Delsarte–Yudin and Cohn–Woo three-point bounds for 14 particles on the sphere S³ with the Gaussian core exp(−2r²)

N = 14 classical particles lie on the unit sphere in ℝ⁴, and r is the chord between two. The energy E sums exp(−2r²) over all 91 pairs, and E₀ is its minimum.

Bounds are rounded outwards (lower ones down, upper ones up). The percentages that pairs and triples leave or close come from the printed bounds.

With t = x·y = 1 − r²/2, a pair has f(t) = exp(4t − 4). The zonal polynomials of S³ are P₁ = t, P₂ = (4t² − 1)/3, P₃ = 2t³ − t, P₄ = (16t⁴ − 12t² + 1)/5, … By the addition theorem, each structure factor S_k = 1 + (1/7) Σ_pairs P_k(t) is a sum of squares. For h = Σ c_k P_k,
E = 98 c₀ − 7 h(1) + Σ_pairs (f − h) + 7 Σ_(k≥1) c_k S_k,
so E₀ ≥ 98 c₀ − 7 h(1) if h ≤ f and c₁, c₂, … ≥ 0.

Where should h touch f? The uniform moments are ⟨t^j⟩ = 0, 1/4, 0, 1/8, … If S₁ to S_m vanished, a particle's 13 partners would have Σ t^j = 14⟨t^j⟩ − 1 = −1, 5/2, −1, 3/4, … up to j = m. Rule m, the Gauss or Radau quadrature for these sums, puts w partners at each root t of a polynomial. As f's derivatives are nonnegative, its Hermite interpolant there is an h ≤ f. Each has c_k ≥ 0, and proves E₀ ≥ 7 Σ w f. The last column is the rule's own 1 + Σ w P_(m+1)(t), which no real configuration can make negative. All entries are calculated from the unrounded t and w.
m | polynomial | t (w) | f(t) | lower bound | S_(m+1)
1 | 13t + 1 | −1/13 (13) | 0.01346 | 1.22 | −3.2
2 | (t + 1)(8t − 1) | −1 (2.33), 1/8 (10.67) | 0.0003355, 0.03020 | 2.260 | −2.6
3 | 6t² + 2t − 1 | −0.608 (5.18), 0.274 (7.82) | 0.001612, 0.05487 | 3.0629 | 0
The rule for m = 4 is the same. Rule 3 has S₅ = 3.1, S₆ = 1.6, S₇ = −0.52, S₈ = 0.94, S₉ = 1.1. Imposing S_k ≥ 0 up to k = 16 gives 3.0996.

For an explicit h of degree 3, round the nodes to −0.6, −0.6, 0.3, 0.3 (doubled where h is tangent). Calculated unrounded and shown to 5 decimals, f's divided differences are
order 0: 0.00166, 0.00166, 0.06081, 0.06081
order 1: 0.00665, 0.06572, 0.24324
order 2: 0.06564, 0.19724
order 3: 0.14623
h = 0.00166 + 0.00665(t + 0.6) + 0.06564(t + 0.6)² + 0.14623(t + 0.6)²(t − 0.3)
= 0.01349 + 0.08541t + 0.19724t² + 0.14623t³
= 0.0628 + 0.15853 P₁ + 0.14793 P₂ + 0.07311 P₃.
Here f − h = (t + 0.6)²(t − 0.3)² f⁽⁴⁾(ξ)/24 ≥ 0, h(1) = 0.44237 and E₀ ≥ 3.05.

Could real particles follow rule 3? Call its shells A, B. The polynomials ℓ_a = Σ ℓ_ak P_k that are 1 on shell a and 0 on the others are 0.311 − 1.1339 P₁, 0.689 + 1.1339 P₁. Sums of their products would be uniform averages, so a pair in shell c, at t, would carry 14 Σ ℓ_ak ℓ_bk P_k(t)/n_k − ℓ_a(1)δ_bc − ℓ_b(1)δ_ac triangles with the other sides a and b, where n_k = 1, 4 counts harmonics. The table uses the unrounded t and ℓ.
ab on c | Gram determinant | count
AA on A | −0.556 | 0.266
AB on A | 0.389 | 3.911
BB on A | 0.389 | 3.911
AA on B | 0.389 | 2.589
AB on B | 0.389 | 2.589
BB on B | 0.816 | 4.234
The count is positive, although a negative determinant forbids the triangle, for AA on A. About one particle, each of its B partners would see others at azimuthal cosines −0.738 (×2.589), 0.215 (×4.234), so (from the unrounded values) their structure factors on S² would start 0, 0, 0, 0.94, 3.42, 0.15, −0.28, first negative at k = 7.

For three distinct particles x, y, z let u = x·y, v = x·z, p = y·z − uv and q = (1 − u²)(1 − v²). The zonal polynomials of the azimuths about x become Q₀ = 1, Q₁ = p, Q₂ = (3p² − q)/2, Q₃ = (5p³ − 3pq)/2, Q₄ = (35p⁴ − 30p²q + 3q²)/8, Q₅ = (63p⁵ − 70p³q + 15pq²)/8, … Averaged over triples, M_k[i, j] = 12⟨u^i v^j Q_k⟩ + ⟨u^(i+j) (1 − u²)^k⟩ is positive semidefinite, by the same addition theorem, and the Gram determinant requires q ≥ p². A semidefinite program adds this up to total degree D, and interval arithmetic verifies its bound.
D | moments | nearest shells t (w) with w > 0.06, uncertified | lower bound | seconds
6 | 22 | −0.67 (3.6), −0.4 (2), 0.29 (7.5) | no gain | 0.2
8 | 40 | −0.67 (3.5), −0.4 (2), 0.29 (7.5) | 3.0997 | 0.7
10 | 66 | −0.72 (1.9), −0.51 (3.3), 0.09 (1.2), 0.3 (6.5) | 3.1243 | 0.4
12 | 101 | −0.72 (2.1), −0.52 (2.8), −0.28 (0.5), 0.11 (1.2), 0.31 (6.4) | 3.1323 | 1.1
14 | 146 | −0.69 (2.5), −0.49 (2.8), 0.05 (1), 0.3 (6.7) | 3.1341 | 3.1
16 | 203 | −0.6 (4.9), −0.27 (0.5), 0.1 (1.2), 0.31 (6.5) | 3.1351 | 9.3
At D = 14 and 16 the partners aren't all resolved into sharp shells. Each t is a group's mean, and the rms spread about the means is 0.05 and 0.07.

The best of 1000 numerical descents has, numerically, 4 kinds of site (6 + 3 + 3 + 2), with t from −0.713 to 0.341. Its verified energy gives 3.1351 ≤ E₀ ≤ 3.1615. Pairs alone leave 2.0% of the upper bound. Triples close 0% of that at D = 6, 0.2% at D = 8, 39.9% at D = 10, 52.8% at D = 12, 55.7% at D = 14 and 57.4% at D = 16, leaving 0.84%.

At D = 10 the gain over pairs (uncertified) falls to 12% without q ≥ p², 93% without M₀, 19% without M₁ and 13% without M₂. It stays above 95% without any one of M₃, M₄ and M₅. At D = 16, S₁ to S₇ are 0, 0.00015, 0.015, 0.23, 2.7, 1.5, 0.091 in the relaxed optimum (where 0 means under 10⁻⁴) and 2.1×10⁻⁸, 0.0012, 0.071, 0.17, 2.7, 1.5, 0.12 in the trial. On the trial, the certificate's slack comes from M₂ (40%), penalized triangles (29%), M₁ (10%), M₀ (6%), M₄ (6%) and smaller terms (9%).